A moment hierarchy for spins 3/2 on a polyhedron of 4 triangles, 3 quadrilaterals and 3 hexagons

All 13 sites have spin s = 3/2. H = Σ J Sᵢ·Sⱼ over 21 bonds:
J = 1 on the path 1–2–…–13, 1–3, 1–10, 2–7, 4–13, 5–12, 6–12, 8–12, 9–12, 11–13
It has 6.7×10⁷ states and 6 site symmetries. Enclose its ground-state energy E₀.

Bounds, including those in the coupled state's steps, are rounded outwards (lower ones down, upper ones up). Gaps and percentages come from the printed bounds.

Luttinger–Tisza. As a matrix, J + diag(μ) ⪰ 0 for μ = 1.94 on {1,2,3}, 2.85 on {4,7,10}, 1.93 on {5,6,8,9,11,13} and 2.78 on {12}. Then H + ½Σ μSᵢ² is a sum of squares, and E₀ ≥ −½Σ μ s(s+1) = −½(3×1.94×3.75 + 3×2.85×3.75 + 6×1.93×3.75 + 2.78×3.75) ≥ −53.869. With s² instead, unentangled states have ⟨H⟩ ≥ −32.322.

Or split H into solvable pieces and their symmetry images, and add up the minima. S(A) sums the spins on the sites A:
  S₄·S(3,5,13) ≥ −(3/2)×(9/2 + 1) = −8.25; likewise S₇·S(2,6,8) and S₁₀·S(1,9,11)
  0.5 S(1,2,3)² ≥ 0.5×(1/2)×(3/2) = 0.375
  0.5 S(5,6,12)² ≥ 0.5×(1/2)×(3/2) = 0.375; likewise S(8,9,12)² and S(11,12,13)²
Subtract the squares' s(s+1) terms, 6×3.75 = 22.5. So E₀ ≥ −3×8.25 + 0.375 + 3×0.375 − 22.5 = −45.75. Luttinger–Tisza's optimum would make S₄·S(3,5,13) ≈ −10.7, below its minimum.

From above, couple spins of sizes a and b to c (a ⊗ b → c), step by step. In a coupled state Sᵢ acts as gᵢS(A) (projection theorem), with g = 1 at first. Joining A to B adds the energy K times the product S(A)·S(B), where K = Σ J gᵢgⱼ over the bonds between them:
  Align S(1,9,11) to 9/2: g = 1/3.
  Align S(2,6) to 3: g = 1/2.
  Align S(3,5) to 3: g = 1/2.
  Align S(4,12) to 3: g = 1/2.
  S(4,12) with S₁₃, 3 ⊗ 3/2 → 3/2: product (3.75 − 12 − 3.75)/2 = −6, K = 2×1×(1/2) = 1, energy −6; g scales by (12 − 6)/3.75 = 8/5 and −3/5.
  S(3,5) with S(4,12,13), 3 ⊗ 3/2 → 3/2: product (3.75 − 12 − 3.75)/2 = −6, K = 3×1×(1/2)×(4/5) = 1.2, energy −7.2; g scales by (12 − 6)/3.75 = 8/5 and −3/5.
  S(1,9,11) with S₁₀, 9/2 ⊗ 3/2 → 3: product (12 − 24.75 − 3.75)/2 = −8.25, K = 3×1×(1/3) = 1, energy −8.25; g scales by (24.75 − 8.25)/12 = 11/8 and −3/8.
  S(1,9,10,11) with S₇, 3 ⊗ 3/2 → 9/2: product (24.75 − 12 − 3.75)/2 = 4.5, K = 0, energy 0; g scales by (12 + 4.5)/24.75 = 2/3 and 1/3.
  S(1,7,9,10,11) with S₈, 9/2 ⊗ 3/2 → 3: product (12 − 24.75 − 3.75)/2 = −8.25, K = 1×(1/3) + 1×(11/36) = 23/36, energy −253/48; g scales by (24.75 − 8.25)/12 = 11/8 and −3/8.
  S(1,7…11) with S(3,4,5,12,13), 3 ⊗ 3/2 → 9/2: product (24.75 − 12 − 3.75)/2 = 4.5, K = 1×(121/288)×(4/5) + 1×(−12/25)×(−3/8) + 2×1×(−12/25)×(121/288) + 1×(9/25)×(121/288) = 1901/7200, energy 1901/1600; g scales by (12 + 4.5)/24.75 = 2/3 and 1/3.
  S(1,3,4,5,7…13) with S(2,6), 9/2 ⊗ 3 → 3/2: product (3.75 − 24.75 − 12)/2 = −16.5, K = 1×(121/432)×(1/2) + 2×1×(4/15)×(1/2) + 2×1×(11/36)×(1/2) + 1×(−4/25)×(1/2) > 0.632268, energy < −10.4324.
So E₀ ≤ −6 − 7.2 − 8.25 − 253/48 + 1901/1600 − 10.4324 < −35.965, with S = 3/2.

Matrix-product states of spin 1/2 keeping 10, 30, 100 and 300 multiplets (8 s) certify E₀ ≤ −38.794, −39.672, −39.907 and −39.927. From below, minimize ⟨H⟩ over moments that obey ⟨O†O⟩ ≥ 0 for O in a growing span of operators, and two commutator conditions that any ground state meets. Quadratics are Sᵢ·Sⱼ, Sᵢ×Sⱼ and the symmetric traceless tensors SᵢᵃSⱼᵇ (also with i = j). Gaps are relative to the best trial energy, −39.927:
  the identity and the 13 spins, which is Luttinger–Tisza with the best μ (17 moments, <0.1 s): E₀ ≥ −53.853, gap 35%
  + quadratics on the 21 bonds (171 moments, 0.1 s): E₀ ≥ −42.272, gap 5.9%
  + quadratics on 54 pairs within distance 2 (514 moments, 0.5 s): E₀ ≥ −41.578, gap 4.1%
  + quadratics on all 78 pairs (566 moments, 0.8 s): E₀ ≥ −41.316, gap 3.5%
  + ⟨[H, Sᵢ·Sⱼ×Sₖ]⟩ = 0 (566 moments, 0.7 s): E₀ ≥ −41.240, gap 3.3%
  + ⟨[O†, [H, O]]⟩ ≥ 0 (566 moments, 2 s): E₀ ≥ −41.096, gap 2.9%
  + Sᵢ(Sⱼ·Sₖ) and Sᵢ·Sⱼ×Sₖ on connected sites (2606 moments, 11 s): E₀ ≥ −40.518, gap 1.5%
So −3.1168 ≤ E₀/13 ≤ −3.0713. Entanglement gains at least −32.322 + 39.927 = 7.605, and the enclosure's width, 0.591, is 7.8% of that.

The quadratics gain 12.537 in reaching −41.316. That bound falls to −42.474 (9% of the gain lost) without Sᵢ·Sⱼ, falls to −49.392 (64% of the gain lost) without Sᵢ×Sⱼ and falls to −41.329 (under 1% of the gain lost) without the tensors.

Uncertified mean ⟨Sᵢ·Sⱼ⟩ in the last relaxation (trial state in brackets), for 39 of the 78 pairs:
  distance 1: −1.53 (−1.50) on 3 pairs like 1–2, −2.55 (−2.52) on 3 pairs like 1–10, −2.57 (−2.57) on 6 pairs like 4–5, −1.99 (−2.01) on 3 pairs like 5–6, −1.15 (−1.08) on 6 pairs like 5–12
  distance 2: 0.95 (0.93) on 6 pairs like 1–4, 1.78 (1.77) on 6 pairs like 1–9
  distance 3: −0.28 (−0.34) on 6 pairs like 1–5
The pieces' gap of 15% arises as the trial state's unrounded correlations give S₄·S(3,5,13) ≈ −7.65 against −8.25, 0.5 S(1,2,3)² ≈ 1.13 against 0.375 and 0.5 S(5,6,12)² ≈ 1.5 against 0.375.

With ⟨H⟩ at most the trial energy, quadratics and commutators certify that in any ground state ⟨Sᵢ·Sⱼ⟩, averaged over the 6 pairs like 5–12, is in [−1.72, −0.68], out of [−3.75, 2.25]. Likewise S(S+1) ≤ 13.6, so the total spin is at most 5/2.